A renormalized lower bound for the J₁–J₂ XX chain

Each site n ∈ ℤ has a spin ½, with Pauli matrices Xₙ, Yₙ, Zₙ, and

H = Σₙ [XₙXₙ₊₁ + YₙYₙ₊₁ − 0.5 (XₙXₙ₊₂ + YₙYₙ₊₂)].

Bound the ground-state energy per site, e, by consistent marginals that a matrix-product tensor compresses.

Bounds are rounded outwards (lower ones down, upper ones up). Gaps come from the printed numbers.

Turning every second spin by π about y makes the summand −XₙXₙ₊₁ + YₙYₙ₊₁ − 0.5 (XₙXₙ₊₂ + YₙYₙ₊₂), and all below is in that frame. Take the matrix-product state with A(↑) = [[−7, 3], [3, 3]] and A(↓) = [[7, 3], [3, −3]]. On the entries 11, 12, 22 of a symmetric M, its transfer map M → ΣAMAᵀ is [[98, 0, 18], [0, −24, 0], [18, 0, 18]], with leading eigenvalue 58 + 2√481 ≈ 101.86. Contracting with the fixed point [[0.823, 0], [0, 0.177]] (shown rounded) on both sides gives ⟨XₙXₙ₊₁⟩ = 0.8348, ⟨YₙYₙ₊₁⟩ = −0.3876, ⟨XₙXₙ₊₂⟩ = 0.7454 and ⟨YₙYₙ₊₂⟩ = 0.2283, so e ≤ −1.7092. Bond dimension χ = 48 gives e ≤ −1.7384. The best product state found has −1.5000, which puts the correlation energy at about 0.2384. Gaps to −1.7384, in brackets below, are fractions of that.

Minimizing the energy over density matrices of a window whose left and right marginals agree gives e ≥ −2.00001 on 3 sites (110%), −2.00001 on 4 (110%), −1.844 on 5 (44%), −1.844 on 6 (44%), −1.797 on 7 (25%) and −1.797 on 8 (25%), the last in 9 s.

Beyond six sites, keep only ω = (1⊗W⊗1)ρ(1⊗W⊗1)ᵀ, of side 4χ², where W sends the inner spins to the product of their matrices: ↑↑ → [[58, −12], [−12, 18]], ↑↓ → [[−40, −30], [30, 0]], ↓↑ → [[−40, 30], [−30, 0]], ↓↓ → [[58, 12], [12, 18]], and so on. If R and L multiply in one more spin's matrix on the right and on the left, the next length's ω′ ⪰ 0 has tr_right ω′ = (1⊗R)ω(1⊗R)ᵀ and tr_left ω′ = (L⊗1)ω(L⊗1)ᵀ. The state is also averaged over the rotation by π about z and the rotation by π about x, which the six-site ρ must respect. The true state meets all these conditions whatever the tensor, so each entry below is a lower bound on e. A column ends when it stalls, closes the gap or reaches a preset length.

sites | side of ρ | the tensor above | a χ = 3 tensor with energy −1.7314 | a χ = 4 tensor with energy −1.7346
8 | 256 | −1.797 (25%), 0.1 s | −1.797 (25%), 0.5 s | −1.797 (25%), 2 s
12 | 4096 | −1.773 (15%), 0.2 s | −1.765 (11%), 1 s | −1.765 (11%), 12 s
16 | 65536 | −1.768 (12%), 0.3 s | −1.755 (7.0%), 2 s | −1.754 (6.5%), 19 s
24 | 2²⁴ | −1.766 (12%), 0.5 s | −1.7479 (4.0%), 3 s | −1.7457 (3.1%), 31 s
32 | 2³² | −1.765 (11%), 0.8 s | −1.7464 (3.4%), 5 s | not run

Compression leaves a gap of 0.0073 at best in this table, 8.0 times smaller than the 0.0586 of eight full sites. A random χ = 2 tensor gives −1.781 (18%) on 12 sites. Altogether −1.7457 ≤ e ≤ −1.7384. The lower bound comes from the table's entry for 24 sites and χ = 4, and the upper from the state with χ = 48, by separate certificates that are not printed.

uncertified mean, in the turned frame | optimum on 24 sites, χ = 4 | a trial state of large χ
XₙXₙ₊₁ | 0.6157 | 0.6315
YₙYₙ₊₁ | −0.6167 | −0.5981
XₙXₙ₊₂ | 0.5126 | 0.5278
YₙYₙ₊₂ | 0.5138 | 0.4898